The vorticity at which a superconducting ring nucleates in a uniform field

The linearized Ginzburg–Landau operator H = (−i∇ − A)² acts on the continuum ring 1/2 < r < 1, with ψ = 0 at r = 1/2 and ∂ψ/∂r = 0 at r = 1. The field is B = 8, in the hole too, plus a line of 0.25 flux quanta at the centre, so A_φ = 0.25/r + 4r. Which angular factor e^(imφ) has the lowest level E, and what is E?

Bounds are rounded outwards (lower ones down, upper ones up). Gaps come from the printed numbers.

The enclosed flux is Φ = 0.25 + 4r² quanta, and sector m has the potential (m − Φ)²/r². Since 1.25 ≤ Φ ≤ 4.25, any m < 1 or m > 5 has a higher potential everywhere than the nearer of those two, and can't be lowest. Put r = 1/2 + ½x and call the radial function f(x). For f > 0 obeying the boundary conditions, a sector's lowest level lies within the range of Hf/f (Barta). When its numerator and denominator are expanded in x^j(1 − x)^(n − j), with n the larger degree, Hf/f is a weighted mean of the ratios of their coefficients. Numerical solutions suggest separating the sectors at 8.9.

m = 3: Hf = [−(16 + 32x + 16x²)f″ − (16 + 16x)f′ + (49 − 112x + 8x² + 64x³ + 16x⁴)f]/(4 + 8x + 4x²), with f′(1) = 0.
  f = x(44 − 22x + 21x² − 47x³ + 37x⁴ − 10x⁵), f′ = 44 − 44x + 63x² − 188x³ + 185x⁴ − 60x⁵,
  Hf/f = (1548 − 614x + 10037x² − 11823x³ + 2301x⁴ + 1742x⁵ − 1256x⁶ + 1536x⁷ − 48x⁸ − 160x⁹)/(176 + 264x + 84x² − 108x³ − 144x⁴ + 68x⁵ + 68x⁶ − 40x⁷).
The ratios are 1548/176 ≈ 8.80, 13318/1848 ≈ 7.21, 60853/8532 ≈ 7.13, 171276/22656 ≈ 7.56, 302804/37932 ≈ 7.98, 339265/41324 ≈ 8.21, 239205/29248 ≈ 8.18, 103198/13004 ≈ 7.94, 26070/3312 ≈ 7.87, 3263/368 ≈ 8.87, all below 8.9.

m = 1: Hf = [−(16 + 32x + 16x²)f″ − (16 + 16x)f′ + (1 + 16x + 72x² + 64x³ + 16x⁴)f]/(4 + 8x + 4x²).
  f = x(12 − 6x − 4x² + 3x³), f′ = 12 − 12x − 12x² + 12x³,
  Hf/f = (780 + 954x − 4x² − 493x³ − 432x⁴ − 136x⁵ + 128x⁶ + 48x⁷)/(48 + 72x − 16x² − 44x³ + 8x⁴ + 12x⁵).
The ratios are 780/48 ≈ 16.25, 6414/408 ≈ 15.72, 22100/1424 ≈ 15.52, 41097/2636 ≈ 15.59, 43936/2792 ≈ 15.74, 26260/1700 ≈ 15.45, 7752/560 ≈ 13.84, 845/80 ≈ 10.56, all above 8.9.

m = 2: Hf = [−(16 + 32x + 16x²)f″ − (16 + 16x)f′ + (9 − 48x + 40x² + 64x³ + 16x⁴)f]/(4 + 8x + 4x²).
  f = x(22 − 11x − 4x² + 3x³), f′ = 22 − 22x − 12x² + 12x³,
  Hf/f = (1286 − 67x + 604x² + 419x³ − 656x⁴ − 312x⁵ + 128x⁶ + 48x⁷)/(88 + 132x − 16x² − 64x³ + 8x⁴ + 12x⁵).
The ratios are 1286/88 ≈ 14.61, 8935/748 ≈ 11.95, 27208/2624 ≈ 10.37, 47444/4916 ≈ 9.65, 50730/5312 ≈ 9.55, 32275/3320 ≈ 9.72, 10832/1120 ≈ 9.67, 1450/160 ≈ 9.06, all above 8.9.

m = 4: Hf = [−(16 + 32x + 16x²)f″ − (16 + 16x)f′ + (121 − 176x − 24x² + 64x³ + 16x⁴)f]/(4 + 8x + 4x²).
  f = x(32 − 16x + 38x² − 86x³ + 94x⁴ − 68x⁵ + 32x⁶ − 7x⁷), f′ = 32 − 32x + 114x² − 344x³ + 470x⁴ − 408x⁵ + 224x⁶ − 56x⁷,
  Hf/f = (1248 + 848x + 9622x² − 27686x³ + 37790x⁴ − 21684x⁵ − 2960x⁶ + 6961x⁷ − 2384x⁸ + 1128x⁹ + 64x¹⁰ − 112x¹¹)/(128 + 192x + 152x² − 104x³ − 160x⁴ + 136x⁵ − 40x⁶ − 44x⁷ + 72x⁸ − 28x⁹).
The ratios are 1248/128 ≈ 9.75, 14576/1600 ≈ 9.11, 86742/9112 ≈ 9.52, 302992/31024 ≈ 9.77, 676294/69760 ≈ 9.69, 1030542/108328 ≈ 9.51, 1112754/118264 ≈ 9.41, 853823/90628 ≈ 9.42, 450342/47720 ≈ 9.44, 152456/16444 ≈ 9.27, 29956/3344 ≈ 8.96, 2835/304 ≈ 9.33, all above 8.9.

m = 5: Hf = [−(16 + 32x + 16x²)f″ − (16 + 16x)f′ + (225 − 240x − 56x² + 64x³ + 16x⁴)f]/(4 + 8x + 4x²).
  f = x(4 − 2x + 8x² − 13x³ + 8x⁴ − 2x⁵), f′ = 4 − 4x + 24x² − 52x³ + 40x⁴ − 12x⁵,
  Hf/f = (260 − 706x + 4168x² − 5949x³ + 3320x⁴ − 10x⁵ − 672x⁶ + 416x⁷ − 32x⁹)/(16 + 24x + 32x² + 4x³ − 40x⁴ + 4x⁵ + 16x⁶ − 8x⁷).
The ratios are 260/16 ≈ 16.25, 1634/168 ≈ 9.73, 7880/800 ≈ 9.85, 25299/2244 ≈ 11.27, 48378/4016 ≈ 12.05, 56575/4680 ≈ 12.09, 41692/3520 ≈ 11.84, 19425/1644 ≈ 11.82, 5550/432 ≈ 12.85, 795/48 ≈ 16.56, all above 8.9.

So the ground state has m = 3. Polynomials fitted to flatten Hf/f about the numerical energies, checked exactly, for it and for m = 4, which lies about 1.20 higher:
degree | E ≥ | E ≤ | m = 4 level ≥ | ≤ | E's gap/splitting | seconds
3 | 7 | 21 | 7 | 39 | 12 | 0.005
4 | 4.8 | 14.8 | 3 | 21 | 8.3 | 0.008
6 | 7.80 | 8.51 | 8.7 | 10.1 | 0.59 | 0.01
8 | 8.110 | 8.160 | 9.27 | 9.40 | 0.042 | 0.02
11 | 8.13407 | 8.13473 | 9.3285 | 9.3305 | 5.5e-4 | 0.02
15 | 8.1343968 | 8.1343985 | 9.3294914 | 9.3294969 | 1.4e-6 | 0.05

The candidate sectors' lowest levels are about 14.045 (m = 1), 9.672 (m = 2), 8.134 (m = 3), 9.329 (m = 4) and 13.135 (m = 5).

The lowest sector as B is scaled, with the flux line fixed:
factor | m | lower | upper
0.3 | 1 | 7.4836 | 7.4837
0.55 | 2 | 7.6898 | 7.6899
0.85 | 3 | 8.1168 | 8.1169
1 | 3 | 8.1343 | 8.1344
1.1 | 3 | 8.4362 | 8.4363